Sturmian bounds for H₁₃¹²⁺ as a centred hexagonal antiprism

Nucleus 1 (charge 1) is at (0,0,0); nuclei 2–7 (charge 1) are at height z = 1.8, 1.5 from the z axis, at azimuths 0°, 60°, …, 300°; nuclei 8–13 (charge 1) are at height z = −1.8, 1.5 from the z axis, at azimuths 30°, 90°, …, 330°. They are held fixed. An electron in ℝ³, at distances r₁, …, r₁₃ from them, has H = −½Δ − 1/r₁ − … − 1/r₁₃ in atomic units. We enclose its ground energy E.

Bounds are rounded outwards (lower ones down, upper ones up), and the ratios Mv/v up for E's lower bound and down for its upper one. Gaps and percentages of −E come from the printed bounds.

The point group D₆d makes the sites within {2–13} equivalent. The table gives the distances Rᵢⱼ, the potential of the other charges Zⱼ, and ⟨H⟩ (rounded up) in each nucleus's own 1s orbital. Distances, overlaps and matrices are shown rounded, but used unrounded.
site | to 1 | to 2–13 | Σ Zⱼ/Rᵢⱼ | 1s energy
1 | – | 2.34 (×12) | 5.12 | −5.46
2 | 2.34 | 1.5 (×2), 2.60 (×2), 3, 3.68 (×2), 4.18 (×2), 4.62 (×2) | 4.32 | −4.61
Site 1 gives E ≤ −5.46, and merging all 13 units of charge gives E ≥ −84.5.

In the inner product of −½Δ + k²/2, k/rᵢ = Σₙ Pᵢₙ/n, where Pᵢₙ projects on the n² Sturmians of shell n about site i (hydrogen orbitals, all with exponent k). So H ≥ −k²/2 exactly when K = Σ ZᵢPᵢₙ/n is at most k (Birman–Schwinger). Past shell N, replacing 1/n by 1/(N+1) raises K and gives a lower bound on E, while replacing it by 0 gives an upper bound. As Σₙ Pᵢₙ = 1, either leaves a finite matrix.

For N = 1, K ≤ 6.5 + ½Σ ZᵢPᵢ₁, and that sum's nonzero eigenvalues are those of Mᵢⱼ = S(Rᵢⱼ)Zⱼ, with the overlap S(R) = (1+kR)e^(−kR). For a positive v, the top one lies between the least and greatest (Mv)ᵢ/vᵢ (Collatz–Wielandt). At k = 7.1, S(1.5) = 0.00028 and the rest are under 0.0005. With v = 1 the greatest ratio is 1.001. So K ≤ 6.5 + 1.001/2 ≤ 7.1, and E ≥ −25.205.
For the upper bound, K ≥ Σ ZᵢPᵢ₁. At k = 1.75, S(1.5) = 0.263, S(2.34) = 0.084, S(2.60) = 0.059, S(3) = 0.033, S(3.68) = 0.012, S(4.18) = 0.0055 and S(4.62) = 0.0028. Here are M, with its columns summed over equivalent sites, and a v:
M | 1 | 2–13 | v | Mv/v
1 | 1 | 1.014 | 1 | 2.013
2 | 0.084 | 1.716 | 1 | 1.800
So K reaches 1.800 ≥ 1.75, and E ≤ −1.53125.

More shells, with k tuned, give these bounds in interval arithmetic. Only functions invariant under D₆d are needed, as the ground state is positive.
N | functions | tail 13/(N+1) | lower | upper | gap/(−E) | time
1 | 2 | 13/2 | −24.6 | −1.5 | 406% | 20 ms
2 | 6 | 13/3 | −12.6 | −2.4 | 179% | 10 ms
3 | 14 | 13/4 | −8.21 | −3.40 | 85% | 20 ms
4 | 26 | 13/5 | −6.55 | −4.15 | 42% | 10 ms
6 | 68 | 13/7 | −5.78 | −5.36 | 7.4% | 20 ms
8 | 141 | 13/9 | −5.702 | −5.637 | 1.1% | 40 ms
12 | 415 | 1 | −5.689 | −5.678 | 0.19% | 0.2 s
16 | 919 | 13/17 | −5.6866 | −5.6826 | 0.070% | 1.0 s
20 | 1720 | 13/21 | −5.6859 | −5.6836 | 0.040% | 4.1 s
From N = 12 to 20 the gap falls like N^−3.1. The upper bound passes site 1's −5.46 by N = 8. An uncertified Ritz calculation in 559 Gaussians gives −5.6850.

A cut only misprices the weight beyond it. Here, uncertified, are the N = 20 trial state's weights ⟨Pᵢₙ⟩ in percent, the Gaussians' ⟨1/rᵢ⟩ = −∂E/∂Zᵢ, and the same derivative of the N = 2 lower bound.
site | n=1 | 2 | 3 | 4 | 5 | 6 | 7 | n>7 | ⟨1/rᵢ⟩ | at N=2
1 | 24.1 | 30.3 | 23.1 | 14.8 | 6.1 | 0.8 | 0.4 | 0.4 | 0.977 | 1.66
2 | 1.7 | 5.4 | 12.5 | 20.3 | 23.3 | 18.5 | 10.3 | 8.0 | 0.445 | 1.93
So ⟨−½Δ⟩ ≈ −5.685 + 0.977 + 12×0.445 ≈ 0.63. Cutting only some sites from 12 shells to 2 drops the lower bound from −5.689 to −12.51 for {2–13} (120% of −E) and −5.745 for {1} (0.99%).

Taking one nucleus away, with the others fixed, releases its repulsion less the rise in E:
removed | N | new E | repulsion lost | net energy released
1 | 16 | [−4.9436, −4.9378] | [5.1214, 5.1215] | [4.3733, 4.3815]
2 | 7 | [−5.34, −5.19] | [4.3177, 4.3178] | [3.82, 3.98]
Losing nucleus 1 provably releases most among these.